Lower bounds from smaller clusters, for charges (+2, −3, −2, +3) of masses (10, 10, 5, 1)

Four point charges move in continuous three-dimensional space, with H = Σ pᵢ²/2mᵢ + Σᵢ<ⱼ qᵢqⱼ/rᵢⱼ and ħ = 1. Particles 1 to 4 have charges +2, −3, −2, +3 and masses 10, 10, 5, 1. E is the bottom of the spectrum, at zero total momentum. Labels such as 12 name groups of particles. Bound E by splitting H.

Bounds are rounded outwards (lower ones down, upper ones up). Gaps, and percentages of them, come from the printed numbers.

If H is split into pieces, E is at least the sum of their ground energies. An attraction −g/r with kinetic energy νk²/2, where the momentum k is conjugate to the separation, has the ground energy −g²/(2ν). An isolated pair has ν = 1/mᵢ + 1/mⱼ:
attracting pairs | g | ν | energy alone
12 | 6 | 0.2 | −90
13 | 4 | 0.3 | −80/3
24 | 9 | 1.1 | −36.82
34 | 6 | 1.2 | −15

Drop the repulsions (14, 23) and divide each particle's kinetic energy equally among its attractions. Rounded down, the pairs get ν₁₂ = 0.1; ν₁₃ = 0.15; ν₂₄ = 0.55; ν₃₄ = 0.6, so E ≥ −½[36/0.1 + 16/0.15 + 81/0.55 + 36/0.6] ≥ −336.97. Better, particle 1 gives all to 12; 2 gives all to 12; 3 gives all to 13; 4 gives 0.6 to 24 and 0.4 to 34. Then ν₁₂ = ν₁₃ = 0.2; ν₂₄ = 0.6; ν₃₄ = 0.4, and E ≥ −½[36/0.2 + 16/0.2 + 81/0.6 + 36/0.4] = −242.50.

At zero total momentum p₁ can be eliminated, and any combination Σcₙpₙ with cⱼ − cᵢ = 1 (and c₁ = 0) is conjugate to the separation of i and j. A semidefinite program picks
k₁₂ = p₂ + 0.404p₃ + 0.614p₄, ν₁₂ = 0.1933
k₁₃ = 0.13p₂ + p₃ + 0.357p₄, ν₁₃ = 0.227
k₂₄ = −0.055p₂ + 0.101p₃ + 0.945p₄, ν₂₄ = 0.767
k₃₄ = 0.026p₂ − 0.246p₃ + 0.754p₄, ν₃₄ = 0.55
To three decimals, Σνk² is 0.2p₂² + 0.3p₃² + 1.099p₄² + 0.2p₂·p₃ + 0.2p₂·p₄ + 0.2p₃·p₄, and twice the kinetic energy is 0.2p₂² + 0.3p₃² + 1.1p₄² + 0.2p₂·p₃ + 0.2p₂·p₄ + 0.2p₃·p₄. Unrounded, the latter minus the former is positive semidefinite. So E ≥ −½[36/0.1933 + 16/0.227 + 81/0.767 + 36/0.55] ≥ −213.90.

A triple can also keep part of a repulsion. Each takes a positive part of the kinetic form, which fixes its three ν (rounded here, with their shares of the isolated values; the rest of each is spent in triples that lack that pair). Its energy is at least inf (hφ)/φ for its Hamiltonian h and any φ > 0 (Barta). Here log φ is a polynomial of 255 terms in compactified distances, and Bernstein expansions verify the infimum. With optimized shares:
123: potential −2.58/r₁₂ − 4/r₁₃ + 3.9/r₂₃, with ν₁₂ = 0.08611 (43%), ν₁₃ = 0.20571 (69%), ν₂₃ = 0.07935 (26%). Its pair 13 alone would have −38.89, and the triple is above −39.264.
124: potential −3.42/r₁₂ − 6.66/r₂₄ + 6/r₁₄, with ν₁₂ = 0.1137 (57%), ν₂₄ = 0.4221 (38%), ν₁₄ = 0.2682 (24%). Its pair 24 alone would have −52.54, and the triple is above −52.952.
234: potential −2.34/r₂₄ − 6/r₃₄ + 2.1/r₂₃, with ν₂₄ = 0.6494 (59%), ν₃₄ = 1.0772 (90%), ν₂₃ = 0.0651 (22%). Its pair 34 alone would have −16.71, and the triple is above −18.026.
No attraction goes to 134. So E ≥ −39.264 − 52.952 − 18.026 ≥ −110.25.

From above, 200 correlated Gaussians give E ≤ −106.93, in ball arithmetic. Relative to that energy:
pieces | E ≥ | gap | seconds
pairs, equal shares | −336.97 | 215% | –
pairs, tuned shares | −242.50 | 127% | –
pairs, mixed momenta | −213.90 | 100% | 0.05
triples | −110.25 | 3.1% | 87
Thus −110.25 ≤ E ≤ −106.93, from the row for triples. Triples close 97% of the gap that pairs leave.

The rest is uncertified. The triples' own trial energies add up to −109.31, so up to about 28% of their gap comes from bounding them, and the rest from the splitting. With the repulsions dropped, the best triples would give about −209. In the Gaussian state the repulsion is 18.5 (14) and 16.5 (23), or 33% of the pairs' gap of 106.97. Each triple's mean in that state exceeds its bound. The last column is the loss, relative to |E|, of the best splitting without that triple and its copies.
triple | mean | excess, over all copies | loss without it
123 | −38.344 | 0.920 | 21%
124 | −51.398 | 1.554 | 26%
234 | −17.195 | 0.831 | 9.8%

The relaxations' optimal ⟨1/r⟩, beside the Gaussian state's:
pairs | coupling | pairs' optimum | triples' optimum | Gaussians
12 | −6 | 31.0 | 28 | 29.9
13 | −4 | 17.6 | 5.0 | 2.79
14 | +6 | dropped | 3.1 | 3.09
23 | +6 | dropped | 3.5 | 2.75
24 | −9 | 11.7 | 4.3 | 3.17
34 | −6 | 10.9 | 5.5 | 5.01